Building a superpotential for a power plus a logarithm, one function at a time

In the continuum in three dimensions, H = −∇² + V(r) (ħ = 1, mass ½), with V(r) = √r + 15 ln r. Bound the lowest level E with ℓ = 0 and with ℓ = 1 by factorizing H. Errors are relative to the kinetic energy.

Bounds are rounded outwards (lower ones down, upper ones up). Errors come from the printed numbers, unless stated otherwise.

For ℓ = 0 and any φ(r), let A = d/dr − 1/r + φ. On reduced radial functions H = A†A + L, where L = V + φ′ + 2φ/r − φ², so E ≥ inf L (Barta), as A†A ≥ 0. If the solution of Au = 0 has a finite norm and energy, it gives the upper bound ⟨L⟩. Maximizing inf L is a convex problem. Of 28 candidate terms, each step adds the one that does best and can be rounded and proved in interval arithmetic, with near ties going to the shorter formula. A few of the others, picked by rank, are compared with it, using unrounded and uncertified optima. The tables give each step's bounds, L at a few radii, and the time to round and prove the lower bound. Errors are measured from the middle of the node count's interval.

1. Alone, a constant leaves an error of 41%. Using 1/(2 + r) instead would make it 1.4 times as large, and using e^(−0.5r) instead would make it 1.4 times as large. With φ = 3, L = 6/r − 9 + √r + 15 ln r ≥ −7.12, tightest at r ≈ 0.39. Here u = r exp(−3r).
2. Adding 1/(0.5 + r) removes 96% of the error. That gain would be 97% as large with e^(−2r), 79% with r/(4 + r²) and under 1% with 1/r. With φ = 5.13 − 2.309/(0.5 + r), L = 10.26/r − 26.3169 + √r + 15 ln r − 4.618/(r(0.5 + r)) + 23.69034/(0.5 + r) − 3.022481/(0.5 + r)² ≥ −4.07, tightest at r ≈ 0.15 and 0.57. Here u = r (0.5 + r)^(2.309) exp(−5.13r).
3. Adding r/√(0.25 + r²) removes 68% of the error. That gain would be 47% as large with r e^(−25r²), 32% with r/(0.25 + r²) and under 1% with 1/r. With φ = 6.6 − 3.086/(0.5 + r) − 0.97r/√(0.25 + r²), L = 13.2/r − 43.56 + √r + 15 ln r − 2.91/√(0.25 + r²) + 12.804r/√(0.25 + r²) − 6.172/(r(0.5 + r)) + 40.7352/(0.5 + r) − 0.9409r²/(0.25 + r²) − 5.98684r/((0.5 + r)√(0.25 + r²)) − 6.437396/(0.5 + r)² + 0.97r²/(0.25 + r²)^(3/2) ≥ −3.993, tightest at r ≈ 0.24 and 0.78.
4. Adding r/√(0.01 + r²) removes 58% of the error. That gain would be 92% as large with r e^(−4r²). With φ = 6.4 − 3.07/(0.5 + r) − 0.966r/√(0.25 + r²) + 0.1793r/√(0.01 + r²), φ′ = 3.07/(0.5 + r)² − 1.932/(1 + 4r²)^(3/2) + 1.793/(1 + 100r²)^(3/2) and L ≥ −3.972, tightest at r ≈ 0.34 and 0.72.

A validated node count gives −3.956639 < E < −3.956638, with a kinetic energy near 7.67.
step | lower | error | upper | error | L(0.07) | L(0.25) | L(0.47) | L(0.75) | L(1) | time
1 | −7.12 | 41% | −3.35 | 7.9% | 37.09 | −5.29 | −6.87 | −4.45 | −2.00 | 3 ms
2 | −4.07 | 1.5% | −3.9547 | 0.025% | −2.85 | −3.99 | −4.05 | −3.99 | −3.69 | 20 ms
3 | −3.993 | 0.47% | −3.95635 | 0.0038% | −3.074 | −3.993 | −3.976 | −3.991 | −3.958 | 50 ms
4 | −3.972 | 0.20% | −3.95652 | 0.0015% | −3.949 | −3.964 | −3.967 | −3.971 | −3.923 | 0.1 s

Refitting without one term multiplies the final unrounded error by 25 (a constant), 24 (1/(0.5 + r)), 6.7 (r/√(0.25 + r²)) and 2.5 (r/√(0.01 + r²)). At step 4 the dual optimum (uncertified), the lowest-energy distribution that these terms can't rule out, puts probabilities 0.045, 0.512 and 0.443 at r ≈ 0.0881, 0.321 and 0.746. Its ⟨r⟩ ≈ 0.499 and ⟨V⟩ ≈ −11.6 compare with the true 0.502 and −11.6.

For ℓ = 1, L = V + φ′ + 4φ/r − φ².

1. Alone, a constant leaves an error of 21%. Using 1/(2 + r) instead would make it 1.6 times as large, and using e^(−0.5r) instead would make it 1.9 times as large. With φ = 2.8, L = 11.2/r − 7.84 + √r + 15 ln r ≥ 3.63, tightest at r ≈ 0.73. Here u = r² exp(−2.8r).
2. Adding 1/(1 + r) removes 98% of the error. That gain would be 98% as large with e^(−r). With φ = 5.36 − 4.729/(1 + r), L = 21.44/r − 28.7296 + √r + 15 ln r − 18.916/(r(1 + r)) + 50.69488/(1 + r) − 17.634441/(1 + r)² ≥ 5.19, tightest at r ≈ 0.43 and 1.0. Here u = r² (1 + r)^(4.729) exp(−5.36r).
3. Adding r e^(−4r²) removes 63% of the error. That gain would be 74% as large with r e^(−0.5r). With φ = 5.46 − 4.9303/(1 + r) + 0.16r e^(−4r²), L = 21.84/r − 29.8116 + √r + 15 ln r − 19.7212/(r(1 + r)) + 53.838876/(1 + r) − 19.37755809/(1 + r)² + 0.8e^(−4r²) − 1.7472r e^(−4r²) − 1.28r²e^(−4r²) + 1.577696r e^(−4r²)/(1 + r) − 0.0256r²e^(−8r²) ≥ 5.209, tightest at r ≈ 0.62 and 1.2.

A validated node count gives 5.2200683 < E < 5.2200684, with a kinetic energy near 7.73.
step | lower | error | upper | error | L(0.2) | L(0.53) | L(0.82) | L(1.2) | L(2) | time
1 | 3.63 | 21% | 5.52 | 3.9% | 24.47 | 4.50 | 3.75 | 5.32 | 9.57 | 6 ms
2 | 5.19 | 0.39% | 5.22038 | 0.0040% | 5.959 | 5.202 | 5.201 | 5.202 | 5.588 | 40 ms
3 | 5.209 | 0.14% | 5.220146 | 0.0010% | 5.495 | 5.211 | 5.215 | 5.210 | 5.426 | 90 ms

At step 3 the dual optimum (uncertified), the lowest-energy distribution that these terms can't rule out, puts probabilities 0.076, 0.504 and 0.420 at r ≈ 0.357, 0.612 and 1.26. Its ⟨r⟩ ≈ 0.865 and ⟨V⟩ ≈ −2.52 compare with the true 0.859 and −2.51.

These factorizations alone put the excitation energy between 9.165 and 9.193.